Ground state of 3 logarithmic charges on the half-line x > −4 beside 2 fixed charges

3 classical unit charges move on the half-line x > −4, with the pair energy −ln|x − x′|. Each also has the energy U(x) = (1/2)x − ln|x + 4| − (3/2) ln|x|, from a uniform field, a charge 1 fixed at −4 and a charge 3/2 fixed at 0. Find the lowest energy E₀, and how many charges lie on each side of 0.

Bounds, including the cost of any other n, are rounded outwards (lower ones down, upper ones up). Gaps come from the printed bounds.

With the order fixed, and the number n of charges left of 0, every term is convex, so the energy lies above its tangent plane and a stationary point is that sector's minimum. Following Stieltjes, let y = Π(x − x_i). The force on x_i from the other mobile charges is y″/(2y′), and must equal U′ = 1/2 − 1/(x + 4) − (3/2)/x. So (x² + 4x)y″ + (−x² + x + 12)y′ vanishes at all 3 zeros of y, and is a multiple of y. The leading power fixes the factor as −3x + λ, with λ still free.

Moving −3xy to the left leaves a tridiagonal eigenvalue problem for λ:
1 ↦ 3x
x ↦ 2x² + x + 12
x² ↦ x³ + 4x² + 32x
x³ ↦ 9x³ + 60x²
The leading minors of λ minus this matrix, by the three-term recursion, are
λ
λ² − λ − 36
λ³ − 5λ² − 96λ + 144
λ⁴ − 14λ³ − 111λ² + 1068λ + 864

The last has 4 real roots. Each gives a y with a different n, as isolating its zeros in interval arithmetic shows, so every sector is covered. Σx and E use the unrounded zeros.
λ | Σx | zeros | n | E, at least
−9.28 | 18.28 | 2.017, 5.385, 10.878 | 0 | −9.8510
−0.756 | 9.756 | −3.167, 3.699, 9.223 | 1 | −12.739222
7.411 | 1.589 | −3.444, −2.143, 7.176 | 2 | −12.4636
16.625 | −7.625 | −3.592, −2.667, −1.366 | 3 | −9.0147
Each sector attains its E, so −12.739222 ≤ E₀ ≤ −12.739221, with n = 1. Any other n costs at least 0.27 more. For n = 1, y ≈ x³ − 9.756x² − 6.803x + 108.0.

Cluster bounds, for comparison. Averaging over all subsets of m charges, E is 6/(m(m − 1)) times the mean energy of a subset in the weaker field tU, with t = (m − 1)/2. The same equation gives a subset's minimum. The last column is the gap per pair, relative to the unit coupling.
m | t | best positions | minimum | factor | lower bound | gap
2 | 1/2 | −3.147, 7.039 | −4.79267 | 3 | −14.379 | 55%